Is there a gap in a qubit chain with the moves 001 ↔ 010 and 101 ↔ 110?

Each site of an infinite chain has the states |0⟩, |1⟩, and H = Σhᵢ, where hᵢ acts on 3 consecutive sites as P₁ + P₂ + P₃, with orthogonal projectors on
P₁: |001⟩ − |010⟩
P₂: 2|101⟩ + 3|110⟩
P₃: |011⟩
Bound Δ, the infimum of the positive spectrum over all finite defects and domain walls between zero-energy states.

Lower bounds on the levels εₘ are rounded down.

The moves conserve the count N(1). Up to period 3, the repeating patterns on which no term acts are 0 and 1.

On 4 sites, h₁+h₂ splits the strings on which it acts into connected classes:
0001 0010 0100: [[1,−1,0], [−1,2,−1], [0,−1,1]]/2, eigenvalues 0, 1/2, 3/2
0011 0101 0110: [[39,−13,0], [−13,21,12], [0,12,44]]/26, characteristic polynomial (x − 2)(26x² − 52x + 17), eigenvalues (26 − 3√26)/26, (26 + 3√26)/26, 2
0111: 1
1001 1010 1100: [[13,−13,0], [−13,21,12], [0,12,18]]/26, characteristic polynomial x(13x² − 26x + 11), eigenvalues 0, (13 − √26)/13, (13 + √26)/13
1011 1101 1110: [[17,6,0], [6,13,6], [0,6,9]]/13, characteristic polynomial (x − 1)(169x² − 338x + 81), eigenvalues (13 − 2√22)/13, 1, (13 + 2√22)/13

On 5 sites, h₁+h₂+h₃ has these lowest classes:
00001 00010 00100 01000: [[1,−1,0,0], [−1,2,−1,0], [0,−1,2,−1], [0,0,−1,1]]/2, characteristic polynomial x(x − 1)(2x² − 4x + 1), eigenvalues 0, (2 − √2)/2, 1, (2 + √2)/2
00011 00101 00110 01001 01010 01100: [[39,−13,0,0,0,0], [−13,34,12,−13,0,0], [0,12,57,0,−13,0], [0,−13,0,26,−13,0], [0,0,−13,−13,34,12], [0,0,0,0,12,44]]/26, eigenvalues 0.350, 0.723, 1.39, 1.76, …
10001 10010 10100 11000: [[13,−13,0,0], [−13,26,−13,0], [0,−13,21,12], [0,0,12,18]]/26, characteristic polynomial x(x − 1)(52x² − 104x + 31), eigenvalues 0, (26 − √273)/26, 1, (26 + √273)/26
10011 10101 10110 11001 11010 11100: [[39,−13,0,0,0,0], [−13,29,12,12,0,0], [0,12,52,0,12,0], [0,12,0,31,−13,0], [0,0,12,−13,39,12], [0,0,0,0,12,18]]/26, eigenvalues 0.345, 0.489, 1.04, 1.57, …
10111 11011 11101 11110: [[17,6,0,0], [6,26,6,0], [0,6,13,6], [0,0,6,9]]/13, characteristic polynomial (x − 1)(169x³ − 676x² + 721x − 162), eigenvalues 0.306, 1, 1.32, 2.37

Lower bounds. Let εₘ be the least nonzero level of m consecutive terms with open ends. Terms more than 2 apart commute, so their products are ≥ 0, and ‖h‖ ≤ 1. Squaring the block and adding its translates, as Knabe did, then gives Δ ≥ (mεₘ − 2²)/(m − 2), which no length below makes positive. A semidefinite program also looks for a γ for which H² − γH splits into positive m-term pieces and positive distant products, so Δ ≥ γ.
m | largest matrix | εₘ ≥ | in the class of | unknowns in the program | γ | seconds
3 | 6 | 0.2928 | 00001 | 19 | none | 0.03
4 | 10 | 0.1909 | 000001 | 75 | none | 0.04
5 | 20 | 0.1339 | 0000001 | 271 | none | 0.07
6 | 35 | 0.0990 | 00000001 | – | not run | 0.02
7 | 70 | 0.0761 | 000000001 | – | not run | 0.04
8 | 126 | 0.0603 | 0000000001 | – | not run | 0.2
9 | 252 | 0.0489 | 00000000001 | – | not run | 0.2

Upper bounds. H maps a finite defect in such patterns only to other shapes and positions of it, and any positive level among these is at least Δ (z is the Bloch phase per step, tried at ±1). A search of hundreds of defects for low levels gave these examples:
- …111 0 111… only hops, in steps of 1. On it 13H = 26 + 6z + 6z⁻¹. At z = −1 this is 14/13.
- …000 1 000… only hops, in steps of 1. On it 2H = 2 − z − z⁻¹. Its rank is 0 at z = 1 but 1 at z = −1. So a band rises continuously from zero, as about 0.50 times the squared change in wave number.

Hence Δ = 0, and no block of any length could give a positive bound.